Closed-form bounds for benzo[a]tetracene in the Hubbard model

The molecule is C₂₂H₁₄, with the SMILES c1ccc2cc3cc4c(ccc5ccccc54)cc3cc2c1. Its 22 carbons, numbered in that order, have one π orbital each, and the 26 bonds are 1–2–…–17, 18–19–20–21–22, 1–22, 4–21, 6–19, 8–17, 9–18 and 12–17. The Hamiltonian is H = −t Σ hᵢⱼ + U Σ nᵢ↑nᵢ↓, where hᵢⱼ = Σσ (c†ᵢσ cⱼσ + h.c.) hops along a bond. Here t = 1 and U = 2.4, so energies are in units of t.

We bracket E₀, the lowest energy of this finite lattice model with 22 π electrons, from the bond graph and its spectrum. Working figures are rounded, while bounds come from interval arithmetic.

Bounds are rounded outwards (lower ones down, upper ones up), and working figures to the nearest. Gaps and percentages come from the printed bounds, and a percentage after “at least” is rounded down.

The graph is bipartite, with the 11 atoms 1, 3, 5, 7, 9, 11, 13, 15, 17, 19 and 21 on one sublattice and 11 on the other, so by Lieb's theorem the ground state has spin 0. Its adjacency matrix A has no zero eigenvalues, and the eigenvalues are ±x, where y = x² solves y¹¹ − 26y¹⁰ + 287y⁹ − … − 81 = 0. So x = 2.5091, 2.3034, 1.9676, 1.6335, 1.4733, 1.3497, 1.1797, 1.0867, 0.8454, 0.6874 and 0.3271. Dropping the repulsion gives E₀ ≥ −2Σx ≥ −30.726.

Langer and Mattis's bound splits H − 13.2 by spin, into two copies of Tσ + 0.6Σsᵢ(nᵢσ − ½), where Tσ is one spin's hopping and sᵢ = 2nᵢ,−σ − 1 = ±1 is conserved. With s the diagonal matrix of those signs, each is at least −½tr√(A² + 0.36 − 0.6(As + sA)). Changing sign on one sublattice reverses only the last term, so by concavity it can be dropped:
E₀ ≥ 13.2 − tr√(A² + 0.36) ≈ 13.2 − 2(2.5798 + 2.3803 + 2.0570 + 1.7402 + 1.5908 + 1.4771 + 1.3235 + 1.2413 + 1.0367 + 0.9124 + 0.6834) = −20.8450, and the certified bound is E₀ ≥ −20.845.

Counting closed walks avoids the eigenvalues. From tr A² = 52, Jensen's inequality gives E₀ ≥ 13.2 − 22√(26/11 + 0.36) ≥ −23.108. The graph has 26 bonds, 38 two-bond paths, 55 three-bond paths, eight three-armed stars and five 6-cycles, so tr A⁴ = 2×26 + 4×38 = 204 and tr A⁶ = 2×26 + 12×38 + 6×55 + 12×8 + 12×5 = 994. The Gauss rule with these moments of y = x² has nodes at the roots of 446y² − 2815y + 2518, 1.0789 and 5.2327, with weights 15.1957 and 6.8043. It can only overestimate √(y + 0.36), whose fourth derivative is negative, so E₀ ≥ −21.120, which recovers 88% of the 2.263 that Jensen lost.

For upper bounds, let the two spins fill the negative levels of −A with opposite staggered potentials ±Δ. At Δ = 0.4, with ω = √(x² + Δ²), each eigenvalue ±x contributes −x²/ω to the hopping energy and Δ/ω to the total staggered moment.

x | eigenvalues | ω | x²/ω | Δ/ω
2.5091 | 2 | 2.5408 | 2.4778 | 0.1574
2.3034 | 2 | 2.3379 | 2.2694 | 0.1711
1.9676 | 2 | 2.0078 | 1.9282 | 0.1992
1.6335 | 2 | 1.6818 | 1.5866 | 0.2378
1.4733 | 2 | 1.5266 | 1.4219 | 0.2620
1.3497 | 2 | 1.4077 | 1.2941 | 0.2842
1.1797 | 2 | 1.2457 | 1.1172 | 0.3211
1.0867 | 2 | 1.1580 | 1.0198 | 0.3454
0.8454 | 2 | 0.9353 | 0.7641 | 0.4277
0.6874 | 2 | 0.7953 | 0.5941 | 0.5030
0.3271 | 2 | 0.5167 | 0.2071 | 0.7741

The hopping energy is −29.3606, and the moment per atom is m = 0.33482. Each atom's double occupancy is (1 − mᵢ²)/4, and uneven moments only lower the total, so this spin-density wave's repulsion is at most 13.2(1 − m²) ≈ 11.7202, and E₀ ≤ −17.640. A self-consistent unrestricted determinant reaches −17.689, with |n↑ − n↓| = 0.48 (20), 0.47 (5, 18), 0.44 (7), 0.39 (11, 22), 0.38 (3, 10), 0.34 (1, 2, 13), 0.33 (16), 0.31 (15), 0.30 (14), 0.29 (8), 0.27 (4, 6, 9, 19, 21), 0.25 (17) and 0.24 (12) on the atoms in brackets.

The free determinant Φ can also be mixed with Σ(nᵢ↑ − ½)(nᵢ↓ − ½)Φ. Φ's bond orders pᵢⱼ = (sign A)ᵢⱼ run from 0.443 on 8–17 to 0.785 on 10–11. Before rounding, they have Σp⁴ = 3.735 over all pairs and Σp³ = 5.731 over bonds. By Wick's theorem the new state has norm² v = (22 + 2×3.735)/16 = 1.842, and lies (30.726 + 2×5.731)/(4v) = 5.726 above Φ. This two-state mixture has about −17.526 + 2.863 − √(2.863² + 5.76v), and gives E₀ ≤ −18.999.

With the two-state mixture, −20.845 ≤ E₀ ≤ −18.999, a gap of 9.7% of that state's binding energy from separate atoms. A matrix-product state of bond dimension 200 reaches −19.585, so at least 31% of that gap is on the upper side. The ground state is also a trial state at any other U′, with energy E₀ + (U′ − 2.4)D, where D = Σ⟨nᵢ↑nᵢ↓⟩. Langer and Mattis's bound is −25.875 at U′ = 1 and −14.873 at U′ = 5, so (−14.873 + 19.585)/2.6 ≤ D ≤ (−19.585 + 25.875)/1.4. The mean double occupancy D/22 therefore lies between 0.082 and 0.205.